Exactly solvable pieces for the spin-1/2 Heisenberg model on a 3/8-depleted simple cubic lattice, J = (1/2, 1)

Spins 1/2 sit on an infinite simple cubic lattice with 3/8 of its sites removed. Its 3D cell has five sites (A1, A2, B1, B2, C), and B1(0,1,0) is B1 shifted by (0,1,0) cells. Each cell's ten bonds form two symmetry classes:
class 1, J₁ = 1/2: A1–B1, A1–B1(0,1,0), A1–B2, A1–B2(0,0,−1), A2–B1, A2–B1(0,0,1), A2–B2, A2–B2(0,−1,0) (making sheets)
class 2, J₂ = 1: A1–C, A2–C(−1,0,0) (making three-site paths)
H = Σ J Sᵢ·Sⱼ counts each bond once, with ħ = 1. Bound the ground-state energy per site, e.

Decimal bounds are rounded outwards (lower ones down, upper ones up). Gaps and percentages come from the printed numbers.

Let cₖ be the mean of ⟨S·S⟩ over class k. The classes have 8/5 and 2/5 bonds per site, so e = (4/5)c₁ + (2/5)c₂. An operator inequality on a small piece, averaged over its symmetry copies, constrains c₁ and c₂ in any state. Minimizing e under such constraints gives a lower bound. A piece's sites are numbered as listed, and a sum of spins shares its letter with its quantum number.

Single bonds allow −3/4 ≤ c₁, c₂ ≤ 1/4, so e ≥ −9/10, with the optimum c = (−3/4, −3/4).

Stars.
(a) On the two-arm star {C, A1, A2(1,0,0)}, K = S₂+S₃ and T = S₁+K give S₁·K = (1/2)T(T+1) − (1/2)K(K+1) − 3/8, with minimum −1 at (K, T) = (1, 1/2) (next 0 at (0, 1/2), then 1/2 at (1, 3/2)). Its two bonds of class 2 give 2c₂ ≥ −1, which the last optimum's −3/2 violates.
(b) On the five-arm star {A1, B1, B2, C, B1(0,1,0), B2(0,0,−1)}, K = S₂+…+S₆ and T = S₁+K give S₁·K = (1/2)T(T+1) − (1/2)K(K+1) − 3/8, with minimum −7/4 at (K, T) = (5/2, 2) (next −5/4 at (3/2, 1), then −3/4 at (1/2, 0)). Its bonds 1–2, 1–3, 1–5, 1–6 (class 1) and 1–4 (class 2) give 4c₁ + c₂ ≥ −7/4, which the last optimum's −15/4 violates.
By (a) and (b), e = (1/10)(2c₂) + (1/5)(4c₁ + c₂) ≥ −1/10 − 7/20 = −9/20, now at c = (−5/16, −1/2).

Complete multipartite pieces.
(c) On the square {A1, A2, B1, B2} (opposite corners first), K = S₁+S₂, L = S₃+S₄ and T = K+L give K·L = (1/2)T(T+1) − (1/2)L(L+1) − (1/2)K(K+1), with minimum −2 at (K, L, T) = (1, 1, 0) (next −1 at (1, 1, 1)). Its four bonds of class 1 give 4c₁ ≥ −2, which the last optimum's −5/4 satisfies.
They gain nothing, as c = (−5/16, −1/2) still satisfies the one inequality kept for these pieces.

Trial states give upper bounds.
Put B1, B2 and C down and A1 and A2 up in every cell. Then 8 of 8 and 2 of 2 bonds are antiparallel, so c = (−1/4, −1/4) and e ≤ −3/10 = −0.3.
On each antiparallel bond, with i up and j down, now apply exp(−2iθ SˣᵢSʸⱼ), and write s = sin θ, u = cos θ. These gates commute, and a partner of spin S shortens a site's mean spin by u^(2S). Summing 2S over a site's partners gives m = 5 (A1, A2), 4 (B1, B2) and 2 (C). With g = uᵐ⁻¹, a gated bond's ⟨S·S⟩ is multiplied by gᵢgⱼ + s(gᵢ + gⱼ):
  c₁ = −(1/4)u⁷ − (1/4)su³ − (1/4)su⁴
  c₂ = −(1/4)u⁵ − (1/4)su − (1/4)su⁴
At s = 0.26, c ≈ (−0.3107, −0.3291) and e ≤ −0.3802.

Each row keeps the pieces above it, except in the last column. Gaps run from the exact fractions above to the −0.3802 of the gated state, relative to its magnitude.
pieces added | inequalities kept for these pieces (the strongest for each left side) | e ≥ | gap | e ≥ from these and single bonds
single bonds | 4 | −0.9000 | 137% | −0.9000
stars | 6 | −0.4500 | 18% | −0.4500
complete multipartite pieces | 1 | −0.4500 | 18% | −0.7000
The last column also rests on:
  for complete multipartite pieces, e = (2/5)c₂ + (1/5)(4c₁) ≥ −3/10 − 2/5 = −7/10
Of the inequalities kept in all rows together, four aren't printed above, as no bound in the table needs them.

So −0.4500 ≤ e ≤ −0.3802. The gated state leaves slack 0.3418 in (a) and 0.1781 in (b). Multiplied by 1/10 and 1/5, that is 49% and 51% of the gap of 0.0698. With e ≤ −0.3802, the inequalities above force −0.400 ≤ c₁ ≤ −0.225; −0.500 ≤ c₂ ≤ −0.151.

Varying J₁ alone also uses:
  4c₁ ≥ −3/2, from equal weights on the four-arm star {A1, B1, B2, B1(0,1,0), B2(0,0,−1)}
The bound is then a broken line:
J₁ | optimal c | e ≥
0 to 1 | (−5/16, −1/2) | −1/5 − (1/2)J₁
1 to 2 | (−3/8, −1/4) | −1/10 − (3/5)J₁